Ising model on the strained kagome lattice, with J₁, J₂, J₃, J₄″ and h

The infinite strained kagome lattice has sites (1,−1), (1,1) of type A and (2,0) of type B, repeated with periods (4,0) and (2,2), with metric R² = x² + 4y². Each site has a spin σ = ±1, and H = Σ J σᵢσⱼ − Σ h σᵢ, counting each pair once, with couplings labelled by symmetry class.

class | R² | example | pairs per site
1 | 4 | (−1,1) to (1,1), A–A | 2/3
2 | 5 | (1,1) to (2,0), A–B | 4/3
3 | 13 | (1,1) to (−2,0), A–B | 4/3
4″ | 16 | (−2,0) to (2,0), B–B | 1/3

Bound the ground-state energy per site, E₀, for (J₁, J₂, J₃, J₄″, h) = (4, 2, −1, 1, 1), (4, −4, 2, 3, 7), (5, 1, 2, 1, 1) and (4, 1, 2, 1, 5).

With spatial averages M = ⟨σ⟩ and C = ⟨σᵢσⱼ⟩, the energy per site is E = (2/3)J₁C₁ + (4/3)J₂C₂ + (4/3)J₃C₃ + (1/3)J₄″C₄″ − (2/3)hM_A − (1/3)hM_B. An inequality that holds in every state of a small cluster can be averaged over all the cluster's symmetry images. That makes it a linear constraint on these moments in any configuration, periodic or not. Below, a, b, c, … are the values on a cluster's sites, in order, and brackets give the classes of their pairs. Each step adds a constraint that the last optimum violates, and minimizes E again. The steps were picked from a wider search, with the final certificate known.

For (4, 2, −1, 1, 1), E = −(2/3)M_A − (1/3)M_B + (8/3)C₁ + (8/3)C₂ − (4/3)C₃ + (1/3)C₄″. Term by term, E ≥ −8 at the moments (M_A, M_B, C₁, C₂, C₃, C₄″) = (1, 1, −1, −1, 1, −1).
On the pair a (−1,1), b (1,1) [types AA; in class 1], L₁ = ⟨(1−a)(1−b)⟩ = 1 − 2M_A + C₁ ≥ 0. It was −2 at the last optimum; now linear programming gives E ≥ −22/3 at (0, 1, −1, −1, 1, −1).
On (−2,0), (2,0) [types BB; in class 4″], L₂ = ⟨(1−a)(1−b)⟩ = 1 − 2M_B + C₄″ ≥ 0. It was −2; now E ≥ −7 at (0, 0, −1, −1, 1, −1).
On the triangle a (−1,1), b (1,1), c (0,2) [types AAB; ab in class 1; ac, bc in 2], ⟨(a+b+c)²⟩ = 3 + 2C₁ + 4C₂ ≥ 1, as the sum is odd, so L₃ = 1 + C₁ + 2C₂ ≥ 0. It was −2; now E ≥ −13/3 at (0, 0, −1, 0, 1, −1).
On (2,0), (−1,1), (1,1) [types BAA; bc in 1; ac in 2; ab in 3], (b+c−a)² ≥ 1 gives L₄ = 1 + C₁ − C₂ − C₃ ≥ 0. It was −1; now E ≥ −11/3 at (1/3, 0, −1/3, −1/3, 1, −1).
On (−2,0), (1,1) [types BA; in class 3], L₅ = ⟨(1+a)(1−b)⟩ = 1 − M_A + M_B − C₃ ≥ 0. It was −1/3; now E ≥ −32/9 at (1/3, 1/3, −1/3, −1/3, 1, −1/3).
The certificate is E + 32/9 = (1/6)L₁ + (1/3)L₂ + (31/18)L₃ + (7/9)L₄ + (1/3)L₅ + (2/9)(1 − C₃), in which no term is negative. From above, a search of periodic cells suggests σ = −1 only where x ≡ 0 mod 3 (9-site cell). Per cell 4 of 6, 8 of 12, 0 of 12 and 2 of 3 pairs are antiparallel, which matches the optimum, so E₀ = −32/9.
Relative to the ordering energy (a uniformly random configuration’s energy minus this one’s), 32/9, the gap went 125%, 106%, 97%, 22%, 3.1%, 0, and dropping one constraint reopens it to 6.3% (L₁), 13% (L₂), 97% (L₃), 22% (L₄) or 3.1% (L₅). For general couplings the multipliers are (3h − 2J₄″)/6 on L₁, J₄″/3 on L₂, (4J₁ + 8J₂ + 2J₄″ − 3h)/18 on L₃, (4J₁ − 4J₂ + 2J₄″ − 3h)/9 on L₄, (2J₄″ − h)/3 on L₅ and (4J₂ + 6h − 4J₁ − 12J₃ − 8J₄″)/9 on (1 − C₃). Varying J₂ alone, the proof holds for 3/2 ≤ J₂ ≤ 15/4.

For (4, −4, 2, 3, 7), E = −(14/3)M_A − (7/3)M_B + (8/3)C₁ − (16/3)C₂ + (8/3)C₃ + C₄″. With L₁ to L₅, E ≥ −12 at (0, 1, −1, 1, −1, 1).
On the sites of L₅, L₆ = ⟨(1−a)(1−b)⟩ = 1 − M_A − M_B + C₃ ≥ 0. It was −1; now E ≥ −35/3 at (0, 0, −1, 1, −1, −1).
On the sites of L₃, (a+b−c)² ≥ 1 gives L₇ = 1 + C₁ − 2C₂ ≥ 0. It was −2; now E ≥ −26/3 at (1, −1, 1, 1, −1, −1).
On (2,0), (1,1) [types BA; in class 2], L₈ = ⟨(1+a)(1−b)⟩ = 1 − M_A + M_B − C₂ ≥ 0. It was −2; now E ≥ −22/3 at (1/2, 0, 0, 1/2, −1/2, −1).
The certificate is E + 22/3 = (1/2)L₁ + (1/3)L₂ + (8/3)L₆ + (13/6)L₇ + L₈ + (2/3)(1 + C₄″). Take σ = −1 only where x − y ≡ 2 mod 8 (6-site cell). Per cell 2 of 4, 2 of 8, 6 of 8 and 2 of 2 pairs are antiparallel, which matches the optimum, so E₀ = −22/3.
Relative to the ordering energy, 22/3, the gap went 64%, 59%, 18%, 0, and dropping one constraint reopens it to 14% (L₁), 9.1% (L₂), 55% (L₆), 59% (L₇) or 18% (L₈). As C₂ = 1/2 + (1/4)L₁ − (1/4)L₂ − (1/4)L₇ − (1/2)L₈ + (1/4)(1 + C₄″), any configuration within ε of E₀ has 1/2 − (3/4)ε ≤ C₂ ≤ 1/2 + (1/2)ε.

For (5, 1, 2, 1, 1), E = −(2/3)M_A − (1/3)M_B + (10/3)C₁ + (4/3)C₂ + (8/3)C₃ + (1/3)C₄″. With L₁ to L₈, E ≥ −19/3 at (0, 0, −1, 0, −1, −1).
On the sites of L₄, (a+b+c)² ≥ 1 gives L₉ = 1 + C₁ + C₂ + C₃ ≥ 0. It was −1; now E ≥ −23/6 at (1/4, 0, −1/2, 1/4, −3/4, −1).
On (−2,0), (2,0), (1,1) [types BBA; bc in 2; ac in 3; ab in 4″], (a+b+c)² ≥ 1 gives L₁₀ = 1 + C₂ + C₃ + C₄″ ≥ 0. It was −1/2; now E ≥ −56/15 at (1/5, 1/5, −3/5, 1/5, −3/5, −3/5).
On a (−2,0), b (2,0), c (−1,1), d (1,1) [types BBAA; cd in 1; ac, bd in 2; ad, bc in 3; ab in 4″], ⟨(a+b+c+d−1)²⟩ = 5 − 4M_A − 4M_B + 2C₁ + 4C₂ + 4C₃ + 2C₄″ ≥ 1, so L₁₁ = 2 − 2M_A − 2M_B + C₁ + 2C₂ + 2C₃ + C₄″ ≥ 0. It was −4/5; now E ≥ −11/3 at (0, 0, −1, 0, 0, −1).
The certificate is E + 11/3 = (1/6)L₁ + (2/3)L₇ + (7/3)L₉ + (1/6)L₁₁ + (1/6)(1 + C₄″). Take σ = −1 only at (2,0), (1,1), (5,1), with periods (2,2), (6,−2) (6-site cell). Per cell 4 of 4, 4 of 8, 4 of 8 and 2 of 2 pairs are antiparallel, which matches the optimum, so E₀ = −11/3.
Relative to the ordering energy, 11/3, the gap went 73%, 4.5%, 1.8%, 0, and dropping one constraint reopens it to 4.5% (L₁), 36% (L₇), 59% (L₉) or 1.8% (L₁₁). The simpler choice of σ = −1 only where x − y ≡ 0 mod 4 (3-site cell) has moments (0, 1, −1, 0, 0, 1), so the certificate's nonzero term is 1 + C₄″ = 2, and it lies (1/6)·2 = 1/3 above the lower bound.

For (4, 1, 2, 1, 5), E = −(10/3)M_A − (5/3)M_B + (8/3)C₁ + (4/3)C₂ + (8/3)C₃ + (1/3)C₄″. With L₁ to L₁₁, E ≥ −4 at (0, 1, −1, 0, 0, 1).
The certificate is E + 4 = (5/6)L₁ + (2/3)L₆ + (1/3)L₇ + L₉ + (1/2)L₁₁ + (1/6)(1 − C₄″). Take σ = −1 only where x − y ≡ 0 mod 4 (3-site cell). Per cell 2 of 2, 2 of 4, 2 of 4 and 0 of 1 pairs are antiparallel, which matches the optimum, so E₀ = −4.
Relative to the ordering energy, 4, dropping one constraint reopens the gap to 42% (L₁), 11% (L₆), 8.3% (L₇), 25% (L₉) or 3.3% (L₁₁). For general couplings the multipliers are h/6 on L₁, (6J₃ − 2J₁ − 2J₂)/3 on L₆, (J₁ − J₂ − J₃)/3 on L₇, (4J₃ − h)/3 on L₉, (2J₁ + 2J₂ − 6J₃ + h)/6 on L₁₁ and (2J₁ + 2J₂ − 6J₃ − 2J₄″ + h)/6 on (1 − C₄″). Varying J₃ alone, the proof holds for 5/3 ≤ J₃ ≤ 13/6. Above 13/6 the structure is beaten by σ = −1 only where x ≡ 0, 1, 2 mod 6 (9-site cell), with moments (1/3, −1/3, −1/3, 1/3, −1, −1/3).

The searches whose results were kept took 0.4 s.